Classical spins with pseudo-dipolar terms on the trillium lattice, with J₁ and P₁

The infinite trillium lattice has sites (2,1,−1), (0,0,0), (−1,2,1), (1,−1,2), repeated with periods (4,0,0), (0,4,0) and (0,0,4), with metric R² = x² + y² + z². Each site has a classical unit vector S in three dimensions, and each pair of class 1 has the energy J₁ S·S′ + P₁(n·S)(n·S′). For the separation (x, y, z) from S to S′, n is the shortest integer vector along it.

class | R² | example | pairs per site
1 | 6 | (2,1,−1) to (0,0,0) | 3

Bound the ground-state energy per site, E₀, for (J₁, P₁) = (−5, 1), (2, −1), (2, 3) and (1, −2).

Decimal bounds are rounded outwards (lower ones down, upper ones up). Gaps come from the printed bounds.

The Luttinger–Tisza method relaxes |S| = 1 on every site to ⟨|S|²⟩ = 1 on average. The energy is then a quadratic form in Fourier modes, so E₀ ≥ min λ(k), where λ is the lowest eigenvalue of Λ = ½ Σ M e^(ik·r), summed over the separations r from one sublattice to another, with M the matrix of a bond S·MS′. Here k·r = ux + vy + wz, and the sublattices are those of (0,0,0), (1,−1,2), (2,1,−1) and (−1,2,1). The entries of Λ are too long to list.

Symmetric points of the zone, with some exact eigenvalues, are:
k₁ = (0°, 0°, 0°): −J₁ − 5P₁ (×3), P₁ − J₁ (×2), 4P₁ − J₁, and six more
k₂ = (45°, 0°, 0°)
k₃ = (45°, 45°, 0°): −J₁ − 2P₁ (×2), and ten more
k₄ = (45°, 45°, 45°): 4P₁ (×4), and eight more

For (−5, 1), the largest singular value of M is 5 in class 1, so term by term E₀ ≥ −3·5 = −15.
In floating point, λ = −9.1789, −6.0828, −8.4641, −5.4641 at the symmetric points. The least found is −9.1795, at k = (0.4°, 0°, 0°). A grid of N steps along each reciprocal period misses at most B(2π/N)²/8, where B sums bounds on Λ's second derivatives in those phases. With B = 15/2, the grids N = 8, 64, 8192 (refined only where needed, in interval arithmetic) have the least λ = −9.1789, −9.1789, −9.17945, and so prove E₀ ≥ −9.76, −9.1880, −9.1795, in 5 s.
Noncoplanar spins with periods (4,0,0), (0,4,0), (0,0,4), pointing along [1984,177,177] at (0,0,0); [1984,−177,177] at (3,2,1); [1984,177,−177] at (1,3,2); [1984,−177,−177] at (2,1,3), have energies per site, coupling by coupling, of (−14.6866, 5.5077) and E ≤ −9.1789. So −9.1795 ≤ E₀ ≤ −9.1789. Relative to the size of the upper bound, the gaps were 63% (terms) and 0.0065% (Luttinger–Tisza).

For (2, −1), the largest singular value of M is 4 in class 1, so term by term E₀ ≥ −3·4 = −12.
Here λ = −6, −3.9874, −4.8284, −4 at the symmetric points. The least found is −6, at k₁. With B = 6, the grids N = 8, 64, 8192 each have the least λ = −6, and so prove E₀ ≥ −6.47, −6.0073, −6.0001, in 1 s.
Noncoplanar spins with periods (4,0,0), (0,4,0), (0,0,4), pointing along [−1,−1,−1] at (0,0,0); [1,−1,1] at (3,2,1); [1,1,−1] at (1,3,2); [−1,1,1] at (2,1,3), have energies (−2, −4) and E = −6. So −6.0001 ≤ E₀ ≤ −6. The gaps were 100% (terms) and 0.0017% (Luttinger–Tisza, all from the grid and rounding).

For (2, 3), the largest singular value of M is 20 in class 1, so term by term E₀ ≥ −3·20 = −60.
Here λ = −17, −23.0475, −17.8670, −16.3923 at the symmetric points. The least found is −23.4525, at k = (35.4°, 0°, 0°). With B = 99/4, the grids N = 8, 64, 8192 have the least λ = −23.4397, −23.4522, −23.4525, and so prove E₀ ≥ −25.4, −23.483, −23.4526, in 30 s. The eigenvector there is elliptical, with axis ratio 0.86 on the first sublattice.
Noncoplanar spins, optimized in the 16-site cell with periods (4,0,0), (0,4,4), (0,8,−8) (directions not listed), have energies (−2.46918, −20.75977) and E ≤ −23.2289. So −23.4526 ≤ E₀ ≤ −23.2289. The gaps were 158% (terms) and 0.96% (Luttinger–Tisza).

For (1, −2), the largest singular value of M is 11 in class 1, so term by term E₀ ≥ −3·11 = −33.
Here λ = −9.5498, −8.0369, −10.4333, −8 at the symmetric points. The least found is −11.0491, at k = (27.3°, 27.3°, 27.3°). With B = 111/8, the grids N = 8, 64, 8192 have the least λ = −10.9782, −11.0482, −11.0491, and so prove E₀ ≥ −12.05, −11.065, −11.0492, in 30 s. The eigenvector there would need |S|² in about the ratio 0.26 : 1 : 1 : 1 on the sublattices.
Noncoplanar spins, optimized in the 12-site cell with periods (4,0,0), (0,4,4), (0,−4,8) (directions not listed), have energies (1.1835, −11.9074) and E ≤ −10.7239. So −11.0492 ≤ E₀ ≤ −10.7239. The gaps were 208% (terms) and 3.0% (Luttinger–Tisza).